Testing a 2-RDM bound against second-order perturbation theory: two C–H σ bonds and one Ge–C σ bond of methylgermane with its C–Ge bond stretched to 2.30 Å

Methylgermane (CH₆Ge, SMILES C[GeH3]), with its C–Ge bond stretched from 1.96 to 2.30 Å. Bond lengths in Å: C–H3, C–H5 1.09. We keep 6 electrons in 6 localized RHF/def2-SVP orbitals, and freeze the other 38. Filled in the mean field: 1 = σ(C–H5), 2 = σ(C–H3), 3 = σ(C–Ge). Empty: 4 = σ*(C–Ge), 5 = σ*(C–H3), 6 = σ*(C–H5).

H = Σ h_pq E_pq + ½ Σ (pq|rs)(E_pq E_rs − δ_qr E_ps), where E_pq = a_p†a_q + b_p†b_q, and a and b annihilate up and down electrons. Our bounds are for this finite model, defined by these rounded integrals, with h_pq = h_qp, (pq|rs) = (qp|rs) = (rs|pq) and all others zero. Repulsion integrals under 15 were replaced by their mean field. All energies are in millihartree.
h11 = −2858, h22 = −2857, h33 = −2406, h44 = −1841, h55 = −2010, h66 = −2009, h12 = −148, h13 = −103, h14 = −39, h15 = −56, h16 = −316, h23 = −118, h24 = −39, h25 = −316, h26 = −56, h34 = −491, h35 = −16, h36 = −16, h45 = 17, h46 = 17, h56 = 35
(11|11) = 691, (11|22) = 404, (11|33) = 367, (11|44) = 341, (11|55) = 415, (11|66) = 630, (22|22) = 691, (22|33) = 367, (22|44) = 341, (22|55) = 630, (22|66) = 415, (33|33) = 501, (33|44) = 430, (33|55) = 371, (33|66) = 371, (44|44) = 408, (44|55) = 347, (44|66) = 347, (55|55) = 628, (55|66) = 425, (66|66) = 628
(12|12) = 16, (13|13) = 17, (14|14) = 16, (15|15) = 20, (16|16) = 151, (23|23) = 17, (24|24) = 16, (25|25) = 151, (26|26) = 20, (34|34) = 113, (35|35) = 17, (36|36) = 17, (45|45) = 17, (46|46) = 17, (56|56) = 21
(11|12) = 20, (11|25) = 91, (11|26) = 28, (11|34) = 114, (11|35) = −17, (11|36) = 24, (11|45) = −23, (22|12) = 20, (22|15) = 28, (22|16) = 91, (22|23) = 15, (22|34) = 114, (22|35) = 24, (22|36) = −17, (22|46) = −23, (33|13) = 22, (33|14) = 20, (33|16) = 74, (33|23) = 22, (33|24) = 20, (33|25) = 74, (33|34) = 63, (33|56) = −18, (44|13) = 15, (44|16) = 74, (44|23) = 15, (44|25) = 74, (44|34) = 50, (55|15) = 20, (55|16) = 98, (55|34) = 120, (55|35) = 17, (55|46) = −18, (66|25) = 98, (66|26) = 20, (66|34) = 120, (66|36) = 17, (66|45) = −18
(12|15) = 15, (12|26) = 15, (13|14) = 15, (15|56) = 17, (16|25) = 39, (16|34) = 44, (23|24) = 15, (25|34) = 44, (26|56) = 17, (35|45) = 15, (36|46) = 15

To see why a bound on the energy E of the lowest singlet is loose, we weaken the correlation. Let F = Σ ε_p n_p, where ε is the diagonal of the Fock matrix, and replace H by F + λ(H − F). Does the bound get the energy right to second order in λ, and which conditions make it do so? The variational 2-RDM (two-electron reduced density matrix) lower bound, or bootstrap, is a semidefinite program. Its unknowns are the one- and two-body moments (expectation values), and it minimizes ⟨H⟩ under conditions that the true state meets. The moments that it finds, the minimizer, need not be those of any state. They can be taken real, and averaged over spin rotations. We start with the sum rules ⟨N⟩ = 6, ⟨E_pq N⟩ = 6⟨E_pq⟩ and ⟨S²⟩ = 0, and with ⟨O†O⟩ ≥ 0 for every O that removes two electrons (the P condition), adds two (Q) or moves one (G). At each step we try further conditions, shortlist them by their results, and from that list keep the cheapest that gains at least two thirds as much as the best, as λ → 0 when we aim at weak coupling and otherwise at λ = 1. But if we aim at weak coupling and some get the second order right, we keep the cheapest of those.

For orbital 1, say, α1 = a1†a1, β1 = b1†b1, α1′ = 1 − α1, n1 = E11, m1 = 2 − n1, S1 is its spin, and z1 and d1 project on zero and double occupation. A configuration lists the number of electrons in each orbital. The upper bound comes from a trial state, here the lowest singlet eigenvector, at −9958.260. Its main configurations, with their weights rounded down, are 222000 96.4%, 220200 1.5%, 202020 0.72%, 022002 0.71%, 211110 0.18%, 121101 0.18%. Numbers are computed in floating point unless they are called proved. Proved bounds are rounded outwards. Unproved energies and gains can be off by 1 in their last digit, as we round them so that they add up. Working uses the printed numbers, an expectation value given without working uses the unrounded moments, and a 0 may be a small number rounded.

The ε_p = h_pp + Σ_i [2(pp|ii) − (pi|pi)], summed over filled i, are −658, −657, −471, 238, 634 and 635. The mean-field determinant has ⟨H⟩ = −9907.
Second-order perturbation theory lowers the energy by λ² times the sum over excitations of a squared matrix element divided by the rise in F. That is 113²/1418 ≈ 9.00 for 33→44, 151²/2582 ≈ 8.83 for 22→55, 151²/2586 ≈ 8.82 for 11→66, 4·44²/2000 ≈ 3.87 for 23→45, 4·44²/2002 ≈ 3.87 for 13→46, 4·39²/2584 ≈ 2.35 for 12→56, 20²/2584 ≈ 0.15 for 11→55, 20²/2584 ≈ 0.15 for 22→66 and 0.58 for the rest, which add up to 37.62.

At λ = 1, ½ and ¼, the lowest singlet's energy less the determinant's, divided by λ², is −51.260, −42.983 and −40.065. The gaps that P, Q and G leave, divided by λ², are 2.415, 1.296 and 1.021. Their limit as λ → 0 comes from another semidefinite program, for the first- and second-order changes in the moments, and is 0.851. It isn't zero, so P, Q and G get even the second-order energy wrong.

Step 1. We aim at weak coupling, and look at λ = ¼, with the lowest eigenvector there as the trial state. We show a few of the moments, rounded, in units of 10⁻⁵. We mostly pick ones that differ a lot from the trial state's, or that a test below depends on.
moment | meaning | trial state | minimizer
m1m2 | holes in σ(C–H5) times holes in σ(C–H3) | 6 | 22
m1m3 | holes in σ(C–H5) times holes in σ(C–Ge) | 12 | 30
m2m3 | holes in σ(C–H3) times holes in σ(C–Ge) | 13 | 30
n5n6 | electrons in σ*(C–H3) times electrons in σ*(C–H5) | 6 | 23
E51² | a pair from σ(C–H5) to σ*(C–H3) | −387 | −801
E62² | a pair from σ(C–H3) to σ*(C–H5) | −387 | −801
E65² | a pair from σ*(C–H3) to σ*(C–H5) | 13 | 29
Against the trial state, the minimizer changes the terms of H that move no electrons by +0.065. Among the others, it saves most on moving a pair from σ(C–H5) to σ*(C–H3) (−0.021), then a pair from σ(C–H3) to σ*(C–H5) (−0.021), then a pair from σ(C–Ge) to σ*(C–H3) (−0.020).
With K = n4 + n5 + n6 electrons excited, ⟨K(K − 1)⟩/⟨K⟩ would be 1 for double excitations alone. It is 1.00 in the trial state and 1.43 in the minimizer, whose excitations come in larger bunches.

To leading order, a double excitation's probability is the square of its amplitude, the moment that moves two electrons from given filled to given empty spin orbitals. So the sum of those squares, divided by half the number of excited electrons, should be at most 1 to that order. It is 0.999 in the trial state and 1.039 in the minimizer, which gets more amplitude than it pays for in excited electrons.

To find the numbered tests, we scan thousands of simple inequalities at the minimizer, and pick a few that it breaks, favouring short ones with a large estimated gain.

Erdahl's T2 condition is ⟨O†O + OO†⟩ ≥ 0 for any sum O of products of a creator followed by two annihilators. The three-body terms cancel.
(1) This tests the amplitude for moving a pair from σ*(C–H3) to σ*(C–H5) with the T2 operators u = E56a1, v = E51a6 and w = E65a1, writing (u,v) for ⟨u†v + vu†⟩.
(u,u) = ⟨n6 + ½ m1n5 − ½ m1n6 − ½ n5n6 − 2 S5·S6⟩ = 72 + ½(23) − ½(129) − ½(23) − 2(2) = 3.5
(v,v) = ⟨n6 + ½ m1n5 − ½ m1n6 − ½ n5n6 − 2 S1·S5⟩ = 72 + ½(23) − ½(129) − ½(23) − 2(−2) = 11.5
(w,w) = ⟨n5 − ½ m1n5 + ½ m1n6 − ½ n5n6 − 2 S5·S6⟩ = 72 − ½(23) + ½(129) − ½(23) − 2(2) = 109.5
(u,v) = ⟨−½ n6 − ¼ m1n5 + ¼ m1n6 + ¼ n5n6 + S1·S5 − S1·S6 + S5·S6⟩ = −½(72) − ¼(23) + ¼(129) + ¼(23) + (−2) − (−11) + 2 = 7.25
(u,w) = ⟨E65²⟩ = 29
(v,w) = ⟨−½ E65²⟩ = −½(29) = −14.5
For O = 4u − 2v − w, (O,O) = 16(3.5) + 4(11.5) + 109.5 − 16(7.25) − 8(29) + 4(−14.5) = −194.5, which is impossible. The trial state gives 94.

T1 is like T2, but for products of three annihilators. T2′ extends T2 by letting each of its two squares add its own single annihilators, on any of the same orbitals, to O. Braces limit O to some orbitals. Three sets in braces give the orbitals for each of O's three factors. Doublet or quartet limits O to that spin.
A condition's cost is its number of Lagrange multipliers: one for an equation or inequality, and r(r + 1)/2 for each spin block with r rows, which makes 2034 for P, Q and G.
Several candidates are chosen in advance, with each factor on all the filled or all the empty orbitals. They include two blocks of T2′ that we already expect, together, to get the second order right. To search for good orbitals for another condition, we estimate the gains of many choices at the λ that we look at, solve with up to three of the most promising, and list the best at that λ. Other candidates may just take the orbitals of a numbered test. In all we solve with 19 conditions, and list 12.
condition | cost | gap/λ² at 1 | at ½ | at ¼ | as λ → 0
T2 on {5,6}†{1}{5,6} | 46 | 2.341 | 1.237 | 0.967 | 0.806
quartet T1 | 210 | 2.091 | 1.219 | 0.996 | 0.851
quartet T2 on {1,2,5,6} | 300 | 1.968 | 0.879 | 0.620 | 0.480
T1 on {1,2,3}{1,2,3}{4,5,6} | 423 | 1.287 | 0.296 | 0.117 | 0.052
T2 on {1,2,3}†{4,5,6}{4,5,6} | 423 | 2.415 | 1.296 | 1.021 | 0.851
T2 on {1,3,6} | 423 | 2.353 | 1.244 | 0.973 | 0.806
T2′ on {1,2,3}†{4,5,6}{4,5,6} | 825 | 2.057 | 0.740 | 0.394 | 0.160
T2′ on {4,5,6}†{1,2,3}{1,2,3} | 825 | 2.196 | 0.757 | 0.345 | 0.078
T2′ on {1,3,4,6}†{1,3}{4,6} | 956 | 2.083 | 0.986 | 0.707 | 0.549
T2 on {2,3,4,5,6}†{2,3}{4,5} | 1030 | 1.990 | 0.959 | 0.699 | 0.549
T2′ on {1,2,3}†{4,5,6}{4,5,6} plus T2′ on {4,5,6}†{1,2,3}{1,2,3} | 1650 | 1.990 | 0.635 | 0.265 | 0.000
T2 on {4,5,6}†{1,2,3}{4,5,6} | 1863 | 1.402 | 0.522 | 0.333 | 0.249
The cheapest that gets the second order right, to these digits, is T2′ on {1,2,3}†{4,5,6}{4,5,6} plus T2′ on {4,5,6}†{1,2,3}{1,2,3}. We keep T2′ on {1,2,3}†{4,5,6}{4,5,6} plus T2′ on {4,5,6}†{1,2,3}{1,2,3}.

Step 2. We aim at full strength, and look at λ = 1. The unit is now 10⁻⁴.
moment | meaning | trial state | minimizer
d5 | σ*(C–H3) doubly occupied | 77 | 88
m1m3 | holes in σ(C–H5) times holes in σ(C–Ge) | 28 | 148
m2m3 | holes in σ(C–H3) times holes in σ(C–Ge) | 28 | 146
n4n5 | electrons in σ*(C–Ge) times electrons in σ*(C–H3) | 27 | 131
E61² | a pair from σ(C–H5) to σ*(C–H5) | −1713 | −1782
Against the trial state, the minimizer changes the terms of H that move no electrons by +3.64. Among the others, it saves most on moving a pair from σ(C–H5) to σ*(C–H5) (−1.04), then a pair from σ(C–H3) to σ*(C–H3) (−1.03), then a pair from σ(C–Ge) to σ*(C–Ge) (−0.59).
⟨K(K − 1)⟩/⟨K⟩ is 1.87, against 1.05 in the trial state.

(2) This tests the amplitude for moving two electrons from σ(C–H3) and σ*(C–Ge) to σ(C–Ge) and σ*(C–H3) with the T2 operators u = b5†b3a5, v = a4†a2a5 and w = b5†a2b4.
(u,u) = ⟨β3α5β5′ + β3′α5′β5⟩ = ⟨½ n5 − d5 − ⅔ S3·S5⟩ = ½(201) − 88 − ⅔(−1) ≈ 13.2
(v,v) = ⟨α2α4′α5 + α2′α4α5′⟩ = ⟨½ n5 + ¼ m2n4 − ¼ m2n5 − ¼ n4n5 − ⅓ S2·S4 + ⅓ S2·S5 − ⅓ S4·S5⟩ = ½(201) + ¼(138) − ¼(370) − ¼(131) − ⅓(−2) + ⅓(−17) − ⅓(1) ≈ 4.4
(w,w) = ⟨α2β4β5′ + α2′β4′β5⟩ = ⟨½ n4 − ¼ m2n4 + ¼ m2n5 − ¼ n4n5 − ⅓ S2·S4 + ⅓ S2·S5 − ⅓ S4·S5⟩ = ½(382) − ¼(138) + ¼(370) − ¼(131) − ⅓(−2) + ⅓(−17) − ⅓(1) ≈ 211
(u,v) = ⟨a2†b5†b3a4⟩ = ⟨⅙ E23E54 + ⅓ E53E24⟩ = ⅙(−5) + ⅓(−3) ≈ −1.8
(u,w) = ⟨−a5†b3†b4a2⟩ = ⟨−⅙ E32E54 − ⅓ E52E34⟩ = −⅙(−98) − ⅓(217) = −56
(v,w) = ⟨a5†b5†b4a4⟩ = ⟨½ E54²⟩ = ½(66) = 33
For O = 5u − 4v + 2w, (O,O) = 25(13.2) + 16(4.4) + 4(211) − 40(−1.8) + 20(−56) − 16(33) ≈ −332, which is impossible. The trial state gives 182.

We can ask that a few orbitals have a positive reduced density matrix, with only the electron numbers and spins that the other orbitals can complete. Its higher moments are new unknowns, shared with any other condition on those orbitals. Three-positivity is ⟨O†O⟩ ≥ 0 for every O with terms of degree one and three, with the three-body moments as new unknowns.
We solve with 10 conditions, and list 6.
condition | cost | gap/λ² at 1 | at ½ | at ¼ | as λ → 0
T2 on {4,5}†{2,3}{4,5} | 172 | 1.909 | 0.606 | 0.253 | 0.000
T1 on {1,2,3}{1,2,3}{4,5,6} | 423 | 1.141 | 0.269 | 0.097 | 0.000
three-positivity on {1,3,6} | 1094 | 1.818 | 0.581 | 0.243 | 0.000
density matrices of {1,3,4,6} and {1,3,5,6} | 1720 | 0.987 | 0.289 | 0.116 | 0.000
T2 on {1,2,3}†{1,2,3}{4,5,6} | 1863 | 1.227 | 0.355 | 0.149 | 0.000
T1 on {4,5,6}{2,3,4,6}{1,2,3,5,6} | 1901 | 0.782 | 0.204 | 0.078 | 0.000
We keep T1 on {1,2,3}{1,2,3}{4,5,6}.

Step 3. We aim at full strength, and look at λ = 1.
moment | meaning | trial state | minimizer
m1m3 | holes in σ(C–H5) times holes in σ(C–Ge) | 28 | 90
m3n5 | holes in σ(C–Ge) times electrons in σ*(C–H3) | 30 | 94
m3n6 | holes in σ(C–Ge) times electrons in σ*(C–H5) | 30 | 93
n4n5 | electrons in σ*(C–Ge) times electrons in σ*(C–H3) | 27 | 86
E43² | a pair from σ(C–Ge) to σ*(C–Ge) | −2485 | −2557
Against the trial state, the minimizer changes the terms of H that move no electrons by +2.58. Among the others, it saves most on moving a pair from σ(C–Ge) to σ*(C–Ge) (−0.82), then a pair from σ(C–H3) to σ*(C–H3) (−0.57), then a pair from σ(C–H5) to σ*(C–H5) (−0.57).
⟨K(K − 1)⟩/⟨K⟩ is 1.50, against 1.05 in the trial state.

(3) This tests the amplitude for moving an electron from σ(C–Ge) to σ*(C–H3) with the T2′ operators u = a5†a3a4, v = a5†a4a6 and w = β1′a4.
(u,u) = ⟨α3α4α5′ + α3′α4′α5⟩ = ⟨½ n4 − ¼ m3n4 + ¼ m3n5 − ¼ n4n5 + ⅓ S3·S4 − ⅓ S3·S5 − ⅓ S4·S5⟩ = ½(383) − ¼(722) + ¼(94) − ¼(86) + ⅓(−25) − ⅓(−2) − ⅓(1) = 5
(v,v) = ⟨α4α5′α6 + α4′α5α6′⟩ = ⟨½ n5 − ¼ n4n5 + ¼ n4n6 − ¼ n5n6 − ⅓ S4·S5 + ⅓ S4·S6 − ⅓ S5·S6⟩ = ½(194) − ¼(86) + ¼(85) − ¼(69) − ⅓(1) + ⅓(1) − ⅓(−1) ≈ 80
(w,w) = ⟨β1′α4 + β1′α4′⟩ = ⟨½ m1⟩ = ½(192) = 96
(u,v) = ⟨−a6†a3α4 + a6†a3α5⟩ = ⟨−⅙ E63n4 + ⅙ E63n5 + ⅙ E43E64 − ⅙ E53E65⟩ = −⅙(−2) + ⅙(−78) + ⅙(−4) − ⅙(35) ≈ −19.2
(u,w) = ⟨a5†a3β1′⟩ = ⟨⅓ E53m1 − ⅙ E51E13⟩ = ⅓(−83) − ⅙(−37) = −21.5
(v,w) = ⟨−a6†a5β1′⟩ = ⟨−⅓ E65m1 + ⅙ E61E15⟩ = −⅓(−9) + ⅙(−7) ≈ 1.8
For O = 5u + v + w, (O,O) = 25(5) + 80 + 96 + 10(−19.2) + 10(−21.5) + 2(1.8) ≈ −102, which is impossible. The trial state gives 261.

(4) This tests the amplitude for moving two electrons from σ(C–H5) and σ*(C–Ge) to σ(C–Ge) and σ*(C–H5) with the T2′ operators u = E36a1, v = E46a6 and w = m2a1.
(u,u) = ⟨m1 − ½ m1m3 − ½ m1n6 + ½ m3n6 − 2 S3·S6⟩ = 192 − ½(90) − ½(347) + ½(93) − 2(−2) = 24
(v,v) = ⟨½ n4 + d6 − ½ n4n6⟩ = ½(383) + 81 − ½(85) = 230
(w,w) = ⟨m2 + 2 z2⟩ = 193 + 2(81) = 355
(u,v) = ⟨−½ E31E64 − ½ E61E34⟩ = −½(−94) − ½(215) = −60.5
(u,w) = ⟨E63m2⟩ = −82
(v,w) = 0
For O = 11u + 3v + 2w, (O,O) = 121(24) + 9(230) + 4(355) + 66(−60.5) + 44(−82) + 12(0) = −1207, which is impossible. The trial state gives 2373. Mixing in 1207/3580 ≈ 34% of the trial state would repair it, so alone it can close at most that much of the gap.

We solve with 8 conditions, and list 6.
condition | cost | gap/λ² at 1 | at ½ | at ¼ | as λ → 0
(4) alone | 1 | 1.121 | 0.269 | 0.097 | 0.000
T2′ on {1,5}†{4}{1,3,6} | 274 | 1.081 | 0.264 | 0.097 | 0.000
T1 on {1,2,3}{4,5,6}{4,5,6} | 423 | 1.083 | 0.255 | 0.092 | 0.000
density matrix of {2,3,5,6} | 860 | 0.831 | 0.186 | 0.060 | 0.000
all of T1 | 2695 | 0.507 | 0.131 | 0.050 | 0.000
T2 on {1,2,3,5,6}†{1,5,6}{2,5,6} | 2950 | 0.799 | 0.172 | 0.060 | 0.000
We keep all of T1.

Step 4. We aim at full strength, and look at λ = 1.
moment | meaning | trial state | minimizer
m3n5 | holes in σ(C–Ge) times electrons in σ*(C–H3) | 30 | 46
m3n6 | holes in σ(C–Ge) times electrons in σ*(C–H5) | 30 | 46
n5n6 | electrons in σ*(C–H3) times electrons in σ*(C–H5) | 13 | 28
E52² | a pair from σ(C–H3) to σ*(C–H3) | −1720 | −1742
E61² | a pair from σ(C–H5) to σ*(C–H5) | −1713 | −1735
Against the trial state, the minimizer changes the terms of H that move no electrons by +1.14. Among the others, it saves most on moving a pair from σ(C–H3) to σ*(C–H3) (−0.32), then a pair from σ(C–H5) to σ*(C–H5) (−0.32), then two electrons from σ(C–H5) and σ(C–H3) to σ*(C–H3) and σ*(C–H5) (−0.19).

We solve with 8 conditions, and list 5.
condition | cost | gap/λ² at 1 | at ½ | at ¼ | as λ → 0
T1 on {1,2,3}{4,5,6}{4,5,6} | 423 | 0.507 | 0.131 | 0.050 | 0.000
density matrix of {2,3,5,6} | 860 | 0.440 | 0.098 | 0.032 | 0.000
three-positivity on {1,2,3} | 1094 | 0.507 | 0.131 | 0.050 | 0.000
T2 on {4,5,6}†{1,2,3}{4,5,6} | 1863 | 0.495 | 0.131 | 0.049 | 0.000
T2 on {1,2,3}†{1,2,3}{4,5,6} | 1863 | 0.507 | 0.131 | 0.049 | 0.000
We keep the density matrix of {2,3,5,6}.

At λ = 1 the gap is now 0.440, and the error in the second-order energy has gone from 0.851 to 0.000. Leaving out each addition in turn would lose 0.086, 0.000, 0.391 and 0.067 at λ = 1. For comparison, P, Q and G would leave 0.582 with all of T1 at a cost of 2695, or 0.059 with all of T2′ at a cost of 30201.

For the conditions that we kept, the Lagrange multipliers write H as a constant plus terms with nonnegative expectation values (a sum-of-squares certificate, too long to print). Rounding them and the trial state, checking in exact arithmetic and rounding the result outwards proves −9958.700 ≤ E ≤ −9958.259.
Evaluating the certificate in the trial state shows where the remaining gap is, rounded so as to add up: 0.002 in P, 0.019 in Q, 0.198 in G, 0.017 in T2′ on {1,2,3}†{4,5,6}{4,5,6} plus T2′ on {4,5,6}†{1,2,3}{1,2,3}, 0.125 in all of T1 and 0.079 in the density matrix of {2,3,5,6}. The other condition has under 0.001.